Free energy of a spin-3/2 Heisenberg cluster of six sites

Quantum spins a, b, c, d, e, f of size 3/2 have H = ΣJ S·S′ = a·b + a·c + a·d + a·e + a·f − (c·d + e·f). With ħ and Boltzmann's constant 1, bound F = −T ln Z at T = 4.

Bounds are rounded outwards (lower ones down, upper ones up), and the gaps between them come from the printed numbers.

There are 4⁶ = 4096 states. With X = S(S + 1) = 15/4, the means mₙ of Hⁿ over them are m₁ = 0, m₂ = ΣJ²XX′/3 = (5×(15/4)² + 2×(15/4)²)/3 = 525/16 and, with two triangles, acd and aef, m₃ = (2/3)ΣΠ(JX) − ΣJ³XX′/6 = (2/3)(−2×3375/64) − (675/16)/6 = −2475/32. Exact integer traces give the next ones as 734385/256, −4895925/256, 1660157805/4096.

Adding angular momenta, a·(b + c + d + e + f) ≥ −51/4, −c·d ≥ −9/4 and −e·f ≥ −9/4, so H ≥ −69/4. Likewise a·(b + c + d + e + f) ≤ 45/4, −c·d ≤ 15/4 and −e·f ≤ 15/4, so H ≤ 75/4.

Z/4096 is the mean over the spectrum of φ(x) = exp(−(1/4)x), whose derivatives alternate in sign. A Gauss, Radau or Lobatto rule replaces the spectrum by a few weighted nodes with the same first K moments. It fixes none, one or both of those two ends as nodes, and the others are the roots of an orthogonal polynomial. By Hermite's remainder it overestimates Z if it has a node at −69/4, and otherwise underestimates it.
K = 2: Radau gives (175/1762) φ(−69/4) + 0.9007 φ(175/92) ≈ 7.412 + 0.560, so F ≥ −41.575.
   Radau gives (75/82) φ(−7/4) + (7/82) φ(75/4) ≈ 1.4166 + 0.0008, so F ≤ −34.666.
K = 3: Lobatto gives 0.064362 φ(−69/4) + 0.89726 φ(27/62) + 0.038373 φ(75/4) ≈ 4.8031 + 0.8047 + 0.0004, so F ≥ −40.168.
   Gauss, from the roots of 112x² + 264x − 3675, gives 0.39924 φ(−7.0268) + 0.6008 φ(4.670) ≈ 2.3129 + 0.1869, so F ≤ −36.935.
K = 4: Radau, from the roots of 334640x² − 474944x − 8576525, gives 0.0242342 φ(−69/4) + 0.51472 φ(−4.4024) + 0.461044 φ(5.822) ≈ 1.8085 + 1.5472 + 0.1076, so F ≥ −38.240.
   Radau, from the roots of 21680x² + 106048x − 615221, gives 0.30536 φ(−8.3074) + 0.68395 φ(3.416) + 0.010690 φ(75/4) ≈ 2.437 + 0.291 + 0.0001, so F ≤ −37.285.
K = 5: Lobatto, from the roots of x² + 0.6484x − 26.53, gives 0.018587 φ(−69/4) + 0.43463 φ(−5.4851) + 0.5425 φ(4.837) + 0.004309 φ(75/4) ≈ 1.3871 + 1.7126 + 0.1619 + 4×10⁻⁵, so F ≥ −38.000.
   Gauss, from the roots of x³ + 6.1035x² − 73.040x − 122.93, gives 0.120089 φ(−11.5182) + 0.55768 φ(−1.5356) + 0.3222 φ(6.950) ≈ 2.1383 + 0.8187 + 0.0567, so F ≤ −37.683.
K = 6: Radau, from the roots of x³ + 0.4475x² − 65.01x + 22.03, gives 0.010536 φ(−69/4) + 0.21749 φ(−8.450) + 0.53203 φ(0.3403) + 0.23994 φ(7.662) ≈ 0.7863 + 1.7984 + 0.4886 + 0.0353, so F ≥ −37.808.
   Radau, from the roots of x³ + 8.8596x² − 59.558x − 201.14, gives 0.089802 φ(−12.361) + 0.51217 φ(−2.6465) + 0.39657 φ(6.1483) + 0.0014572 φ(75/4) ≈ 1.974 + 0.993 + 0.085 + 1×10⁻⁵, so F ≤ −37.734.

Twenty traces took 16 s. Gaps are relative to −T ln 4096 − F, which is 4.51 at the last row's midpoint, and K = 11 is skipped.
K | F ≥ | F ≤ | gap
6 | −37.808 | −37.734 | 1.6%
7 | −37.792 | −37.774 | 0.40%
8 | −37.7811 | −37.7776 | 0.078%
9 | −37.78035 | −37.77975 | 0.013%
10 | −37.779990 | −37.779891 | 0.0022%
12 | −37.7799600 | −37.7799579 | 4.7×10⁻⁵%
For the lower bound at K = 6, the bond-by-bond floor −93/4 gives −37.876.

The susceptibility has χT = tr M²e^(−H/T)/Z, with M = ΣSᶻ. The same rules bound that trace, on the spectrum weighted by M², and it is divided by the opposite bound on Z. The mean of M² over all states is ΣX/3 = 15/2, that of M²H is (2/9)ΣJXX′ = 75/8, and higher powers of H give 9025/32, −21195/128, 13247875/512, −297064785/2048. With K = 12:
T | F ≥ | F ≤ | χT ≥ | χT ≤
16 | −134.156 | −134.155 | 7.004 | 7.005
8 | −68.753 | −68.752 | 6.759 | 6.760
4 | −37.780 | −37.779 | 7.156 | 7.157
2 | −24.853 | −24.851 | 9.46 | 9.48
1 | −20.27 | −20.20 | 11.57 | 13.00